Classical Heisenberg spins on the simple cubic lattice, with J₁, J₂, J₃, J₄ and J₅

The infinite simple cubic lattice consists of the integer points (x, y, z), with metric R² = x² + y² + z². Each site has a classical unit vector S in three dimensions, and H = Σ J Sᵢ·Sⱼ, counting each pair once, with couplings labelled by symmetry class.

class | R² | example | pairs per site
1 | 1 | (0,0,0) to (1,0,0) | 3
2 | 2 | (0,0,0) to (1,1,0) | 6
3 | 3 | (0,0,0) to (1,1,1) | 4
4 | 4 | (0,0,0) to (2,0,0) | 3
5 | 5 | (0,0,0) to (2,1,0) | 12

Bound the ground-state energy per site, E₀, for (J₁, J₂, J₃, J₄, J₅) = (12, 9, 5, 7, −3), (20, 2, −2, 3, −4), (−5, 1, 1, 1, 1) and (−5, 3, 1, −1, 1).

Decimal bounds are rounded outwards (lower ones down, upper ones up). The field that saturates the spins is rounded up, and gaps come from the printed bounds.

The Luttinger–Tisza method relaxes |S| = 1 on every site to ⟨|S|²⟩ = 1 on average. The energy is then a quadratic form in Fourier modes, so E₀ ≥ min λ(k), where λ is Λ = ½ Σ J e^(ik·r), summed over the separations r. Here k·r = ux + vy + wz.
Λ = J₁(cos u + cos v + cos w) + 2J₂(cos u cos v + cos u cos w + cos v cos w) + 4J₃ cos u cos v cos w + J₄(cos 2u + cos 2v + cos 2w) + 2J₅(cos 2u cos v + cos 2u cos w + cos u cos 2v + cos u cos 2w + cos 2v cos w + cos v cos 2w)

Symmetric points of the zone give:
k₁ = (0°, 0°, 0°): 3J₁ + 6J₂ + 4J₃ + 3J₄ + 12J₅
k₂ = (180°, 0°, 0°): J₁ − 2J₂ − 4J₃ + 3J₄ + 4J₅
k₃ = (180°, 180°, 0°): 4J₃ + 3J₄ − J₁ − 2J₂ − 4J₅
k₄ = (180°, 180°, 180°): 6J₂ + 3J₄ − 3J₁ − 4J₃ − 12J₅

For (12, 9, 5, 7, −3), in terms of each class's mean C = ⟨Sᵢ·Sⱼ⟩, the energy per site is E = 36C₁ + 54C₂ + 20C₃ + 21C₄ − 36C₅ ≥ −167. A squared sum of the spins a, b, c, … of a cluster is never negative, and averaging it over the cluster's symmetry images constrains these means. Brackets give the classes of its pairs. Elaborate squares can do better than simple ones, but are listed only where they match the best bound from λ.
On the octahedron a (0,0,0), b (0,1,0), c (1,1,0), d (0,0,1), e (1,0,1), f (1,1,1) [ab, ad, bc, cf, de, ef in class 1; ac, ae, bd, bf, ce, df in 2; af, be, cd in 3], ⟨|a + b + c + d + e + f|²⟩ = 6 + 12C₁ + 12C₂ + 6C₃, so L₁ = 1 + 2C₁ + 2C₂ + C₃ ≥ 0.
On the 5-site cluster a (0,−1,0), b (−1,0,0), c (1,0,0), d (0,1,0), e (0,0,2) [ab, ac, bd, cd in 2; ad, bc in 4; ae, be, ce, de in 5], L₂ = ⟨|a + b + c + d − e|²⟩ = 5 + 8C₂ + 4C₄ − 8C₅ ≥ 0.
On a (1,0,−1), b (0,−1,0), c (0,0,0), d (1,0,0), e (0,1,0), f (1,0,1) [ad, bc, cd, ce, df in 1; ac, bd, cf, de in 2; ab, ae, bf, ef in 3; af, be in 4], ⟨|a + b + c + d + e + f|²⟩ = 6 + 10C₁ + 8C₂ + 8C₃ + 4C₄, so L₃ = 3 + 5C₁ + 4C₂ + 4C₃ + 2C₄ ≥ 0.
On a (0,−1,0), b (−1,0,0), c (0,0,0), d (1,0,0), e (0,1,0), f (0,0,2) [ac, bc, cd, ce in 1; ab, ad, be, de in 2; ae, bd, cf in 4; af, bf, df, ef in 5], ⟨|a + b + c + d + e − f|²⟩ = 6 + 8C₁ + 8C₂ + 2C₄ − 8C₅, so L₄ = 3 + 4C₁ + 4C₂ + C₄ − 4C₅ ≥ 0.
On the sites of L₂, ⟨|a + b + c + d − 2e|²⟩ = 8 + 8C₂ + 4C₄ − 16C₅, so L₅ = 2 + 2C₂ + C₄ − 4C₅ ≥ 0. So E + 38 = 4L₁ + 2L₂ + 4L₃ + 2L₄ + 3L₅ ≥ 0.
In floating point, λ = 95, −17, 23, 55 at the symmetric points. A numerical search suggests the line k = (q, q, q). Along it, with t = cos q, λ = −52t³ + 96t² + 72t − 21, which is least at t = −0.3013. The least found is −32.5562, at k = (107.5°, 107.5°, 107.5°). A grid of N steps along each reciprocal period misses at most B(2π/N)²/8, where B sums bounds on Λ's second derivatives in those phases. With B = 468, the grids N = 8, 64, 8192 (refined only where needed, in interval arithmetic) have the least λ = −31, −32.5391, −32.5562, and so prove E₀ ≥ −67.1, −33.11, −32.5563, in 0.5 s.
Coplanar spins at azimuth k·r on the site at r, with k = (107.5°, 107.5°, 107.5°), all at polar angle 90° (as whenever none is given), have C = (−0.300706, 0.090424, −0.027191, −0.819152, 0.246324) and E ≤ −32.5561. So −32.5563 ≤ E₀ ≤ −32.5561. Relative to the size of the upper bound, the gaps were 413% (bonds), 17% (squares) and 0.00061% (Luttinger–Tisza, all from the grid and rounding). The lower bound used only ⟨|S|²⟩ = 1, so it holds for every mode. The uniform mode has eigenvalue 95, so at magnetization M, E ≥ −32.5563 + 127.5563M², and a field h ≥ 255.12, which adds −hM, saturates the spins.

For (20, 2, −2, 3, −4), E = 60C₁ + 12C₂ − 8C₃ + 9C₄ − 48C₅ ≥ −137.
On a (−1,0,0), b (0,0,0), c (1,0,0), d (0,2,0), e (0,0,1) [ab, bc, be in 1; ae, ce in 2; ac, bd in 4; ad, cd, de in 5], ⟨|a + 2b + c − d + e|²⟩ = 8 + 12C₁ + 4C₂ − 2C₄ − 6C₅, so L₆ = 4 + 6C₁ + 2C₂ − C₄ − 3C₅ ≥ 0.
On the centred square a (0,−1,0), b (−1,0,0), c (0,0,0), d (1,0,0), e (0,1,0) [ac, bc, cd, ce in 1; ab, ad, be, de in 2; ae, bd in 4], ⟨|a + b + 2c + d + e|²⟩ = 8 + 16C₁ + 8C₂ + 4C₄, so L₇ = 2 + 4C₁ + 2C₂ + C₄ ≥ 0.
On a (0,−1,0), b (1,0,0), c (2,0,0), d (0,1,0) [bc in 1; ab, bd in 2; ad in 4; ac, cd in 5], ⟨|b + c − a − d|²⟩ = 4 + 2C₁ − 4C₂ + 2C₄ − 4C₅, so L₈ = 2 + C₁ − 2C₂ + C₄ − 2C₅ ≥ 0.
On a (0,−1,0), b (1,0,0), c (2,0,0), d (0,1,0), e (1,0,1) [bc, be in 1; ab, bd, ce in 2; ae, de in 3; ad in 4; ac, cd in 5], L₉ = ⟨|b + c + e − a − d|²⟩ = 5 + 4C₁ − 2C₂ − 4C₃ + 2C₄ − 4C₅ ≥ 0. So E + 4451/85 = (327/85)L₄ + (404/85)L₆ + (62/85)L₇ + (88/17)L₈ + 2L₉ ≥ 0.
Here λ = 25, 17, −7, 17 at the symmetric points. A numerical search suggests the line k = (180°, q, q). Along it, with t = cos q, λ = −32t³ + 56t² + 32t − 39, which is least at t = −0.2374. The least found is −43.0126, at k = (180°, 103.7°, 103.7°). With B = 384, the grids N = 8, 64, 8192 have the least λ = −40.5980, −42.9555, −43.01256, and so prove E₀ ≥ −70.3, −43.42, −43.0126, in 0.7 s.
Coplanar spins with k = (180°, 103.7°, 103.7°) have C = (−0.491225, 0.176590, −0.056092, −0.258544, 0.287082) and E ≤ −43.0125. So −43.0126 ≤ E₀ ≤ −43.0125. The gaps were 219% (bonds), 22% (squares) and 0.00023% (Luttinger–Tisza, all from the grid and rounding).

For (−5, 1, 1, 1, 1), E = −15C₁ + 6C₂ + 4C₃ + 3C₄ + 12C₅ ≥ −40.
On a (−1,−1,0), b (0,0,0), c (1,0,0), d (0,1,0) [bc, bd in 1; ab, cd in 2; ac, ad in 5], L₁₀ = ⟨|a − 2b + c + d|²⟩ = 7 − 8C₁ − 2C₂ + 4C₅ ≥ 0.
On a (0,0,−1), b (0,−1,0), c (−1,0,0), d (0,0,0), e (1,1,0), f (1,0,1) [ad, bd, cd in 1; ab, ac, bc, de, df, ef in 2; ae, bf in 3; af, be, ce, cf in 5], ⟨|a + b + c − d + e + f|²⟩ = 6 − 6C₁ + 4C₂ + 4C₃ + 8C₅, so L₁₁ = 3 − 3C₁ + 2C₂ + 2C₃ + 4C₅ ≥ 0.
On a (1,0,−1), b (0,−1,0), c (−1,0,0), d (0,0,0), e (0,1,0), f (1,0,1) [bd, cd, de in 1; ad, bc, ce, df in 2; ab, ae, bf, ef in 3; af, be in 4; ac, cf in 5], ⟨|a + b + c − d + e + f|²⟩ = 6 − 6C₁ + 8C₃ + 4C₄ + 4C₅, so L₁₂ = 3 − 3C₁ + 4C₃ + 2C₄ + 2C₅ ≥ 0.
On the sites of L₇, ⟨|a + b − 2c + d + e|²⟩ = 8 − 16C₁ + 8C₂ + 4C₄, so L₁₃ = 2 − 4C₁ + 2C₂ + C₄ ≥ 0.
On the sites of L₄, ⟨|a + b − c + d + e + f|²⟩ = 6 − 8C₁ + 8C₂ + 2C₄ + 8C₅, so L₁₄ = 3 − 4C₁ + 4C₂ + C₄ + 4C₅ ≥ 0. So E + 89/7 = (17/28)L₁₀ + (4/7)L₁₁ + (5/7)L₁₂ + (3/28)L₁₃ + (41/28)L₁₄ ≥ 0.
Here λ = 10, −4, 6, 8 at the symmetric points. A numerical search suggests the line k = (q, q, 0). Along it, with t = cos q, λ = 8t³ + 18t² − 6t − 10, which is least at t = 0.1514. The least found is −10.4680, at k = (81.3°, 81.3°, 0°). With B = 111, the grids N = 8, 64, 8192 have the least λ = −10, −10.4562, −10.4680, and so prove E₀ ≥ −18.6, −10.59, −10.4681, in 0.8 s.
Coplanar spins with k = (81.3°, 0°, −81.3°) have C = (0.434174, 0.108467, 0.022880, −0.302827, −0.315773) and E ≤ −10.4680. So −10.4681 ≤ E₀ ≤ −10.4680. The gaps were 282% (bonds), 21% (squares) and 0.00096% (Luttinger–Tisza, all from the grid and rounding).

For (−5, 3, 1, −1, 1), E = −15C₁ + 18C₂ + 4C₃ − 3C₄ + 12C₅ ≥ −52.
On the rectangle a (0,0,0), b (2,0,0), c (0,1,0), d (2,1,0) [ac, bd in 1; ab, cd in 4; ad, bc in 5], ⟨|a − b − c + d|²⟩ = 4 − 4C₁ − 4C₄ + 4C₅, so L₁₅ = 1 − C₁ − C₄ + C₅ ≥ 0.
On a (0,0,0), b (1,0,0), c (0,1,0), d (1,1,0), e (0,0,1) [ab, ac, ae, bd, cd in 1; ad, bc, be, ce in 2; de in 3], ⟨|2b + 2c + e − 2a − d|²⟩ = 14 − 28C₁ + 20C₂ − 2C₃, so L₁₆ = 7 − 14C₁ + 10C₂ − C₃ ≥ 0.
On a (0,0,−1), b (0,−1,0), c (−1,0,0), d (1,1,0), e (1,0,1), f (0,1,1) [ab, ac, bc, de, df, ef in 2; ad, be, cf in 3; ae, af, bd, bf, cd, ce in 5], ⟨|a + b + c + d + e + f|²⟩ = 6 + 12C₂ + 6C₃ + 12C₅, so L₁₇ = 1 + 2C₂ + C₃ + 2C₅ ≥ 0. So E + 14 = (11/4)L₁₅ + (7/8)L₁₆ + (37/8)L₁₇ + (1/4)(1 + C₃) + (1/4)(1 − C₄) ≥ 0.
Here λ = 16, −14, −4, 14 at the symmetric points. The least found is −14, at k₂.
Collinear spins with k = (180°, 0°, 0°) have C = (1/3, −1/3, −1, 1, 1/3) and E = −14. So E₀ = −14. The gaps were 271% (bonds) and 0 (squares).